The order of the low levels of He₃H₂⁶⁺ (line, R = 1.5 bohr)

Two electrons move in the continuum around fixed nuclei: H(1), He(1), He(2), He(3) and H(2) lie on a line in that order, with spacing R, where R = 1.5. In atomic units Ĥ = h₁ + h₂ + 1/r₁₂, with h = −∇²/2 − 1/r_H(1) − 2/r_He(1) − 2/r_He(2) − 2/r_He(3) − 1/r_H(2). Energies omit the nuclear repulsion, 2·2/1.5 + 2·4/1.5 + 2·2/3 + 4/3 + 2·2/4.5 + 1/6 ≈ 11.722. The point group is D∞h, of whose rotations about the z axis only multiples of 45° are used to sort the states. Levels are numbered 1¹Σg⁺, 2¹Σg⁺, … in each sector. How much of their order can be proved?

Bounds are rounded outwards (lower ones down, upper ones up). Gaps come from the printed numbers.

The states of h below −1.59 are counted by the eigenvalues above 1 of its Birman–Schwinger kernel. Expanding that in 1925 Sturmians, with a bound on the rest, shows that eigenvalue number 24 is at most 0.98, so there are only 23: 5×σg + 4×σu + 3×πu + 2×πg + δg + δu. Gaussian orbitals |i⟩ approximate those, and 2×σg + 2×σu + πg more allow for correlation. Bounds on their residuals prove h ≥ Σ eᵢ|i⟩⟨i| − 1.59(1 − P), where P projects on all 29. These are the main ones used below, with their radius about the centre of charge, their mean inverse distance from each kind of centre (which shows where they sit) and their e:

orbital | √⟨r²⟩ | ⟨1/r_H(1)⟩ | ⟨1/r_He(1)⟩ | ⟨1/r_He(2)⟩ | e
1σg | 1.04 | 0.36 | 0.83 | 1.70 | −5.498
1σu | 1.63 | 0.44 | 1.22 | 0.70 | −4.861
2σg | 1.62 | 0.45 | 1.09 | 1.16 | −4.348
1πu | 1.66 | 0.33 | 0.56 | 0.77 | −3.123
2σu | 2.7 | 0.69 | 0.55 | 0.51 | −2.896
3σg | 2.9 | 0.70 | 0.57 | 0.43 | −2.689
1πg | 2.2 | 0.37 | 0.56 | 0.53 | −2.588
4σg | 2.2 | 0.34 | 0.47 | 0.73 | −2.573

Without repulsion a configuration has its bare energy, the sum of its e. A state with an electron outside P is only known to lie above −5.498 − 1.59 = −7.088, a ceiling on every bound from these orbitals. Bazley's projection restores part of the repulsion: by Cauchy–Schwarz, 1/r₁₂ is at least the operator that is (Q r₁₂ Q)⁻¹ on a set Q of configurations and 0 elsewhere, so that replacement lowers every level. Here Q holds all 841 products, and the true Ĥ in the same space gives upper bounds (29 s). Each gap is relative to the level's distance below the one-electron ion at −5.495.

level | leading configuration (uncertified) | its bare energy | lower | upper | gap
1¹Σg⁺ | (1σg)² 88% | −5.498 − 5.498 = −10.996 | −10.155 | −10.105 | 1.1%
1³Σu⁺ | 1σg 1σu 97% | −5.498 − 4.861 = −10.359 | −9.853 | −9.842 | 0.25%
1¹Σu⁺ | 1σg 1σu 94% | −5.498 − 4.861 = −10.359 | −9.569 | −9.520 | 1.2%
1³Σg⁺ | 1σg 2σg 99% | −5.498 − 4.348 = −9.846 | −9.264 | −9.240 | 0.64%
2¹Σg⁺ | (1σu)² 55% | −4.861 − 4.861 = −9.722 | −9.212 | −9.158 | 1.5%
3¹Σg⁺ | 1σg 2σg 58% | −5.498 − 4.348 = −9.846 | −8.766 | −8.642 | 3.9%
2³Σu⁺ | 1σu 2σg 97% | −4.861 − 4.348 = −9.209 | −8.753 | −8.737 | 0.49%
2¹Σu⁺ | 1σu 2σg 87% | −4.861 − 4.348 = −9.209 | −8.270 | −8.148 | 4.6%
1³Πu | 1σg 1πu 97% | −5.498 − 3.123 = −8.621 | −8.062 | −8.033 | 1.1%
1¹Πu | 1σg 1πu 93% | −5.498 − 3.123 = −8.621 | −7.992 | −7.934 | 2.4%
3³Σu⁺ | 1σg 2σu 96% | −5.498 − 2.896 = −8.394 | −7.977 | −7.964 | 0.53%
4¹Σg⁺ | (2σg)² 82% | −4.348 − 4.348 = −8.696 | −7.967 | −7.877 | 3.8%
3¹Σu⁺ | 1σg 2σu 90% | −5.498 − 2.896 = −8.394 | −7.932 | −7.899 | 1.4%
2³Σg⁺ | 1σg 3σg 96% | −5.498 − 2.689 = −8.187 | −7.813 | −7.791 | 0.96%
5¹Σg⁺ | 1σg 3σg 88% | −5.498 − 2.689 = −8.187 | −7.791 | −7.748 | 1.9%
1¹Πg | 1σg 1πg 71% | −5.498 − 2.588 = −8.086 | −7.652 | −7.638 | 0.65%
1³Πg | 1σg 1πg 82% | −5.498 − 2.588 = −8.086 | −7.636 | −7.618 | 0.85%
3³Σg⁺ | 1σg 4σg 96% | −5.498 − 2.573 = −8.071 | −7.596 | −7.572 | 1.2%

The same calculation puts every other level at −7.544 or above, so exactly 8·1 + 2·2 + 6·3 + 2·6 = 42 states lie lower, counting each level's spin and spatial degeneracy. The proved order is 1¹Σg⁺ < 1³Σu⁺ < 1¹Σu⁺ < 1³Σg⁺ < 2¹Σg⁺ < {3¹Σg⁺, 2³Σu⁺} < 2¹Σu⁺ < 1³Πu < {1¹Πu, 3³Σu⁺, 4¹Σg⁺, 3¹Σu⁺} < {2³Σg⁺, 5¹Σg⁺} < 1¹Πg < 1³Πg < 3³Σg⁺, with chains of overlapping enclosures in braces. Within braces, 1¹Πu and 3³Σu⁺ lie below 3¹Σu⁺. Repulsion puts 2¹Σg⁺ below 3¹Σg⁺, although (1σu)² starts 0.124 above 1σg 2σg.

Separate Temple–Lehmann bounds with correlated Gaussians narrow 1¹Σg⁺ to [−10.111019, −10.1109778], 1³Σu⁺ to [−9.8429274, −9.8428981], 1¹Σu⁺ to [−9.5269818, −9.5269349], 2¹Σg⁺ to [−9.16569, −9.16558] and 3¹Σg⁺ to [−8.66130, −8.66105]. That sharpens the order to 1¹Σg⁺ < 1³Σu⁺ < 1¹Σu⁺ < 1³Σg⁺ < 2¹Σg⁺ < 2³Σu⁺ < 3¹Σg⁺ < 2¹Σu⁺ < 1³Πu < {1¹Πu, 3³Σu⁺, 4¹Σg⁺, 3¹Σu⁺} < {2³Σg⁺, 5¹Σg⁺} < 1¹Πg < 1³Πg < 3³Σg⁺. Within braces, 1¹Πu and 3³Σu⁺ lie below 3¹Σu⁺.

Where one configuration makes up at least half of both a triplet and a singlet of the same symmetry, the best of these enclosures test Hund's rule. The means are those of the pure configuration in each spin:

configuration | levels | ⟨r₁₂⟩ | ⟨1/r₁₂⟩ | singlet − triplet | lower level
1σg 1σu | 1³Σu⁺, 1¹Σu⁺ | 2.14, 1.40 | 0.540, 0.944 | [0.3159163, 0.3159925] | triplet
1σg 2σg | 1³Σg⁺, 3¹Σg⁺ | 1.83, 1.62 | 0.615, 1.04 | [0.57870, 0.60295] | triplet
1σu 2σg | 2³Σu⁺, 2¹Σu⁺ | 2.69, 1.32 | 0.461, 1.11 | [0.467, 0.605] | triplet
1σg 1πu | 1³Πu, 1¹Πu | 1.91, 1.71 | 0.615, 0.758 | [0.041, 0.128] | triplet
1σg 2σu | 3³Σu⁺, 3¹Σu⁺ | 2.67, 2.63 | 0.460, 0.544 | [0.032, 0.078] | triplet
1σg 3σg | 2³Σg⁺, 5¹Σg⁺ | 2.94, 2.92 | 0.408, 0.452 | [0.000, 0.065] | undecided
1σg 1πg | 1³Πg, 1¹Πg | 2.28, 2.26 | 0.514, 0.556 | [−0.034, −0.002] | singlet